Choosing N-representability conditions beyond P, Q and G: the valence electrons of BeF⁻ at 1.25 Å

BeF⁻, with its nuclei 1.25 Å apart along z. We keep 10 electrons in 8 atom-centred combinations of RHF/cc-pVDZ orbitals, and freeze the other 4. They are 1 = sp(Be→F), 2 = s(F), 3 = s(Be), 4 = px(F), 5 = py(F), 6 = sp(F), 7 = px(Be), 8 = py(Be).

H = Σ h_pq E_pq + ½ Σ (pq|rs)(E_pq E_rs − δ_qr E_ps), where E_pq = a_p†a_q + b_p†b_q, and a and b annihilate up and down electrons. Our bounds are for this finite model, defined by these rounded integrals, with h_pq = h_qp, (pq|rs) = (qp|rs) = (rs|pq) and all others zero. Repulsion integrals under 6 were replaced by their mean field. All energies are in millihartree.
h11 = −3165, h22 = −7236, h33 = −2254, h44 = −6394, h55 = −6394, h66 = −6395, h77 = −2672, h88 = −2672, h12 = −822, h13 = −353, h16 = −59, h23 = −20, h26 = −174, h36 = −75, h47 = −21, h58 = −21
(11|11) = 350, (11|22) = 419, (11|33) = 281, (11|44) = 392, (11|55) = 392, (11|66) = 371, (11|77) = 325, (11|88) = 325, (22|22) = 1061, (22|33) = 254, (22|44) = 899, (22|55) = 899, (22|66) = 808, (22|77) = 333, (22|88) = 333, (33|33) = 321, (33|44) = 237, (33|55) = 237, (33|66) = 224, (33|77) = 313, (33|88) = 313, (44|44) = 916, (44|55) = 825, (44|66) = 816, (44|77) = 313, (44|88) = 305, (55|55) = 916, (55|66) = 816, (55|77) = 305, (55|88) = 313, (66|66) = 951, (66|77) = 290, (66|88) = 290, (77|77) = 372, (77|88) = 332, (88|88) = 372
(12|12) = 14, (13|13) = 33, (14|14) = 18, (15|15) = 18, (16|16) = 22, (17|17) = 30, (18|18) = 30, (24|24) = 156, (25|25) = 156, (26|26) = 91, (37|37) = 60, (38|38) = 60, (45|45) = 46, (46|46) = 64, (47|47) = 6, (56|56) = 64, (58|58) = 6, (78|78) = 20
(11|12) = 29, (11|13) = 14, (11|16) = −27, (11|26) = −23, (11|47) = 9, (11|58) = 9, (22|12) = 58, (22|13) = 45, (22|16) = −16, (22|23) = −13, (22|26) = −75, (22|36) = 9, (22|47) = −15, (22|58) = −15, (33|13) = −32, (33|16) = −24, (33|23) = 10, (33|26) = −14, (44|12) = 49, (44|13) = 47, (44|16) = 10, (44|23) = −9, (44|26) = 24, (44|36) = 10, (44|47) = −18, (44|58) = −16, (55|12) = 49, (55|13) = 47, (55|16) = 10, (55|23) = −9, (55|26) = 24, (55|36) = 10, (55|47) = −16, (55|58) = −18, (66|12) = 44, (66|13) = 44, (66|16) = 33, (66|23) = −8, (66|26) = 77, (66|36) = 15, (66|47) = −20, (66|58) = −20, (77|12) = 16, (77|16) = −32, (77|26) = −21, (77|36) = −7, (88|12) = 16, (88|16) = −32, (88|26) = −21, (88|36) = −7
(12|13) = 9, (12|16) = −8, (12|26) = −8, (13|23) = −8, (14|17) = 17, (14|24) = 27, (14|37) = 14, (14|46) = 12, (15|18) = 17, (15|25) = 27, (15|38) = 14, (15|56) = 12, (16|26) = 25, (17|24) = 22, (17|37) = 22, (17|67) = −8, (18|25) = 22, (18|38) = 22, (18|68) = −8, (24|27) = −7, (24|37) = 14, (24|46) = 47, (24|67) = −12, (25|28) = −7, (25|38) = 14, (25|56) = 47, (25|68) = −12, (26|47) = −7, (26|58) = −7, (37|67) = −8, (38|68) = −8

How cheaply can we bound the energy E of the lowest singlet to within 0.1? The variational 2-RDM (two-electron reduced density matrix) lower bound, or bootstrap, is a semidefinite program. Its unknowns are the one- and two-body moments (expectation values), and it minimizes ⟨H⟩ under conditions that the true state meets. The moments that it finds, the minimizer, need not be those of any state. They can be taken real, and averaged over spin rotations and the changes of orbitals' signs that leave H unchanged. We start with the sum rules ⟨N⟩ = 10, ⟨E_pq N⟩ = 10⟨E_pq⟩ and ⟨S²⟩ = 0, and with ⟨O†O⟩ ≥ 0 for every O that removes two electrons (the P condition), adds two (Q) or moves one (G). At each step we try further conditions, going on to larger ones, up to a limit, if none gains much. We shortlist them by their results, and from that list keep the cheapest that meets the target, or else the cheapest that gains at least three quarters as much as the best.

For orbital 1, say, α1 = a1†a1, β1 = b1†b1, α1′ = 1 − α1, n1 = E11, m1 = 2 − n1, S1 is its spin, and d1 projects on double occupation. A configuration lists the number of electrons in each orbital. The upper bound comes from a trial state, here the lowest singlet eigenvector, at −30972.015. Its main configurations, with their weights rounded down, are 02222200 47.5%, 11222200 20.1%, 02212210 10.1%, 02221201 10.1%, 11212210 2.7%, 11221201 2.7%. Numbers are computed in floating point unless they are called proved. Proved bounds are rounded outwards. Unproved energies and gains can be off by 1 in their last digit, as we round them so that they add up. Working uses the printed numbers, an expectation value given without working uses the unrounded moments, and a 0 may be a small number rounded.

Step 1. P, Q and G give −30974.572, which leaves a gap of 2.557. We show a few of the moments, rounded, in units of 10⁻⁴. We mostly pick ones that differ a lot from the trial state's, or that a test below depends on.
moment | meaning | trial state | minimizer
d7 | px(Be) doubly occupied | 156 | 170
m3m4 | holes in s(Be) times holes in px(F) | 86 | 166
m3m5 | holes in s(Be) times holes in py(F) | 86 | 166
S1·S4 | spin correlation of sp(Be→F) and px(F) | −21 | −34
S4·S7 | spin correlation of px(F) and px(Be) | −1089 | −1103
E74 | an electron from px(F) to px(Be) | 5050 | 5063
E85 | an electron from py(F) to py(Be) | 5050 | 5063
Against the trial state, the minimizer changes the terms of H that move no electrons by +0.99. Among the others, it saves most on moving an electron from px(F) to px(Be) (−0.56), then an electron from py(F) to py(Be) (−0.56), then two electrons from s(Be) and px(F) to sp(Be→F) and px(Be) (−0.51).

Erdahl's T1 condition is ⟨O†O + OO†⟩ ≥ 0 for any sum O of products of three annihilators. The three-body terms cancel. T2 is like T1, but for products of a creator followed by two annihilators. The negative eigenvalues of the whole T1 matrix, over spin orbitals, add up to −623 in those units, with most weight on products of the orbitals 378 (18%), 123 (6%), 337 (6%) and 338 (6%). Those of T2 add up to −3303, led by 3†47 (3%), 3†58 (3%), 3†48 (3%) and 3†57 (3%).

To find the numbered tests, we scan thousands of simple inequalities at the minimizer, and pick a few that it breaks, favouring short ones with a large estimated gain.

(1) This tests the amplitude for moving an electron from s(Be) to sp(Be→F) with the T2 operators u = b7†a4a7 and v = b3†a1a4, writing (u,v) for ⟨u†v + vu†⟩.
(u,u) = ⟨α4α7β7′ + α4′α7′β7⟩ = ⟨α7 − α4′α7 + α4′β7 − α7β7⟩ = 902 − 763 + 28 − 170 = −3, which is already impossible
(v,v) = ⟨α1β3′α4 + α1′β3α4′⟩ = ⟨α4′ + α1β3′ − α1α4′ − β3′α4′⟩ = 765 + 68 − 115 − 39 = 679
(u,v) = ⟨a1†b7†b3a7⟩ = −44
For O = 14u + v, (O,O) = 196(−3) + 679 + 28(−44) = −1141, which is impossible. The trial state gives 511. Mixing in 1141/1652 ≈ 69% of the trial state would repair it, so alone it can close at most that much of the gap.

Braces limit O to some orbitals. Three sets in braces give the orbitals for each of O's three factors. Doublet or quartet limits O to that spin. We can ask that a few orbitals have a positive reduced density matrix, with only the electron numbers and spins that the other orbitals can complete. Its higher moments are new unknowns, shared with any other condition on those orbitals.
A condition's cost is its number of Lagrange multipliers: one for an equation or inequality, and r(r + 1)/2 for each spin block with r rows, which makes 6304 for P, Q and G. Its least eigenvalue is that of its matrix at the current minimizer, in the moments' units, with a row for each distinct product of operators. Its gain is the rise in the bound when we add it and solve again. A density matrix has a row for each allowed state. Higher moments are chosen to make the least eigenvalue as large as possible, even where kept conditions share them.
To search for good orbitals for a type of condition, we estimate the gains of many choices, solve with up to three of the most promising, and list the best. Other candidates may just take the orbitals of a numbered test. In all we solve with 13 conditions, and list 8.
condition | cost | least eigenvalue | gain
(1) alone | 1 | – | 0.015
T2 on {3,7}†{4}{1,7} | 46 | −6.1 | 0.015
density matrix of {3,4,7} | 105 | −1.1 | 0.092
T1 on {3,5,7,8} | 220 | −12 | 0.061
quartet T2 on {1,3,4,7} | 300 | −11 | 0.117
T1 on {4,7}{5,8}{1,2,3} | 378 | −23 | 0.612
density matrices of all pairs | 420 | −1.0 | 0.008
T2 on {1,2,3,7}†{3,4,7}{3,4,7} | 744 | −16 | 0.246
We keep T1 on {4,7}{5,8}{1,2,3}, and the gap falls to 1.945.

Step 2. The unit is now 10⁻⁵.
moment | meaning | trial state | minimizer
m3m4 | holes in s(Be) times holes in px(F) | 865 | 1529
m3m5 | holes in s(Be) times holes in py(F) | 865 | 1529
m4n7 | holes in px(F) times electrons in px(Be) | 15296 | 15659
n1m3 | electrons in sp(Be→F) times holes in s(Be) | 2708 | 3444
E13 | an electron from s(Be) to sp(Be→F) | 4538 | 4589

The negative eigenvalues of T1 add up to −3677, led by 123 (13%), 133 (10%), 477 (6%) and 588 (6%). Those of T2 add up to −20746, led by 7†13 (5%), 8†13 (5%), 3†47 (5%) and 3†58 (5%).

(2) This tests the amplitude for moving a pair from s(Be) to px(Be) with the T2 operators u = b3†a4a7 and v = b7†a3a4.
(u,u) = ⟨β3′α4α7 + β3α4′α7′⟩ = ⟨α4′ − β3′α4′ + β3′α7 − α4′α7⟩ = 7593 − 366 + 1679 − 7579 = 1327
(v,v) = ⟨α3α4β7′ + α3′α4′β7⟩ = ⟨1 − α3′ − α4′ − β7 + α3′α4′ + α3′β7 + α4′β7⟩ = 100000 − 3218 − 7593 − 8989 + 399 + 1679 + 250 = 82528
(u,v) = ⟨a7†b7†b3a3⟩ = −10922
For O = 8u + v, (O,O) = 64(1327) + 82528 + 16(−10922) = −7296, which is impossible. The trial state gives 2289.

(3) X = α2′ + α3′ + α6′ − α1 takes integer values, so X(X − 1) ≥ 0.
⟨½X(X − 1)⟩ = ⟨α1 − α1α2′ − α1α3′ − α1α6′ + α2′α3′ + α2′α6′ + α3′α6′⟩ = 15767 − 15275 − 929 − 40 + 426 + 3 + 7 = −41, which is impossible. The trial state gives 56. So alone it can close at most 41/97 ≈ 42% of the gap.

We solve with 20 conditions, and list 12.
condition | cost | least eigenvalue | gain
(3) alone | 1 | – | 0.024
T2 on {3,7}†{4}{3,7} | 46 | −116 | 0.055
density matrix of {3,4,7} | 105 | −10 | 0.082
T2 on {3,8}†{5}{2,3,6,8} | 172 | −130 | 0.069
T1 on {3,5,6,8} | 220 | −89 | 0.073
quartet T2 on {1,3,4,7} | 300 | −124 | 0.067
T2 on {1,2,3,7}†{3,4,7}{3,4,7} | 744 | −117 | 0.097
T1 on {3,5}{2,5,8}{1,3,6,8} | 808 | −112 | 0.142
T1 on {1,2,3,7,8} | 875 | −231 | 0.288
density matrix of {1,3,7,8} | 902 | −3.7 | 0.367
quartet T2 on {3,4,5,7,8} | 1275 | −146 | 0.444
T2 on {3,7,8}†{3,7,8}{4,5,6} | 1863 | −138 | 0.427
We keep the density matrix of {1,3,7,8}, and the gap falls to 1.578.

Step 3. The unit is now 10⁻⁴.
moment | meaning | trial state | minimizer
m2m3 | holes in s(F) times holes in s(Be) | 188 | 175
m3m4 | holes in s(Be) times holes in px(F) | 86 | 131
n1m3 | electrons in sp(Be→F) times holes in s(Be) | 271 | 339
E13 | an electron from s(Be) to sp(Be→F) | 454 | 462
E74 | an electron from px(F) to px(Be) | 5050 | 5064

The negative eigenvalues of T1 add up to −322, led by 123 (15%), 478 (11%), 578 (11%) and 133 (7%). Those of T2 add up to −1514, led by 7†13 (6%), 8†13 (6%), 1†78 (6%) and 3†47 (4%).

(4) X = α2′ + α3′ − α1 takes integer values, so X(X − 1) ≥ 0.
⟨½X(X − 1)⟩ = ⟨α1 − α1α2′ − α1α3′ + α2′α3′⟩ = 1573 − 1526 − 93 + 43 = −3, which is impossible. The trial state gives 8.1. So alone it can close at most 3/11.1 ≈ 27% of the gap.

T2′ extends T2 by letting each of its two squares add its own single annihilators, on any of the same orbitals, to O.
We solve with 26 conditions, and list 12. From a long list like this one we also drop some at random, but never the best of all.
condition | cost | least eigenvalue | gain
(4) alone | 1 | – | 0.020
(4) for every choice of orbitals | 56 | – | 0.020
density matrices of all pairs | 420 | 0.01 | 0.000
quartet T2 on {3,4,5,7,8} | 1275 | −9.6 | 0.151
T2 on {3,7,8}†{3,7,8}{4,5,6} | 1863 | −7.1 | 0.117
T1 on {3,7,8}{2,3,4,5,7}{1,2,4,5,7,8} | 4412 | −13 | 0.211
T2′ on {3,5,8}†{1,3,8}{2,3,5,6,8} | 4761 | −12 | 0.116
T1 on {1,2,3,4,5,7,8} | 6958 | −19 | 0.273
T2 on {2,3,4,5,7,8}†{3,4,5}{1,3,7,8} | 11802 | −10 | 0.172
all of T1 | 15792 | −21 | 0.490
quartet T2 | 25200 | −19 | 0.806
T2 on {1,3,4,5,7,8}†{1,3,7,8}{2,3,4,5,8} | 28689 | −14 | 0.261
We keep quartet T2, and the gap falls to 0.772.

Step 4.
moment | meaning | trial state | minimizer
S1·S4 | spin correlation of sp(Be→F) and px(F) | −21 | −27
S1·S7 | spin correlation of sp(Be→F) and px(Be) | 17 | 23
S1·S8 | spin correlation of sp(Be→F) and py(Be) | 17 | 23
E13 | an electron from s(Be) to sp(Be→F) | 454 | 452
E74 | an electron from px(F) to px(Be) | 5050 | 5055
Against the trial state, the minimizer changes the terms of H that move no electrons by +0.49. Among the others, it saves most on moving an electron from s(Be) to sp(Be→F) (−0.22), then an electron from px(F) to px(Be) (−0.22), then an electron from py(F) to py(Be) (−0.22).

The negative eigenvalues of T1 add up to −17, led by 112 (13%), 477 (4%), 588 (4%) and 378 (4%). Those of T2 add up to −114, led by 1†78 (3%), 3†37 (2%), 3†38 (2%) and 3†33 (2%).

We solve with 7 conditions, and list 6.
condition | cost | least eigenvalue | gain
quartet T2 on {1,2,3,4,5,6} | 4095 | 0.13 | 0.000
T1 on {1,2,3,7,8}{1,2,4,5,7,8}{2,3,4,5,7,8} | 6735 | −0.77 | 0.003
all of T1 | 15792 | −1.9 | 0.047
T2 on {1,2,3,4,7,8} | 27531 | −0.61 | 0.007
T2 on {1,2,3,4,5,7,8} | 69874 | −3.7 | 0.180
T2′ on {1,2,3,5,6,7,8} | 74781 | −5.0 | 0.325
The last addition has cut the gain of all of T1 from 0.490 to 0.047. We keep T2′ on {1,2,3,5,6,7,8}, and the gap falls to 0.447.

In one more step we solve with 2 conditions, but the one that we would keep narrows the gap by only 7%. We stop without it.

These four additions cost 101261, and fall short of the target. Leaving out each addition in turn would lose 0.003, 0.000, 0.196 and 0.325. For comparison, P, Q and G would leave 1.092 with all of T1 at a cost of 15792, or 0.092 with all of T2′ at a cost of 164856.

For the conditions that we kept, the Lagrange multipliers write H as a constant plus terms with nonnegative expectation values (a sum-of-squares certificate, too long to print). Rounding them and the trial state, checking in exact arithmetic and rounding the result outwards proves −30972.462 ≤ E ≤ −30972.014.
Evaluating the certificate in the trial state shows where the remaining gap is, rounded so as to add up: 0.011 in P, 0.068 in Q, 0.093 in G, 0.015 in T1 on {4,7}{5,8}{1,2,3}, 0.141 in quartet T2 and 0.119 in T2′ on {1,2,3,5,6,7,8}. The other condition has under 0.001.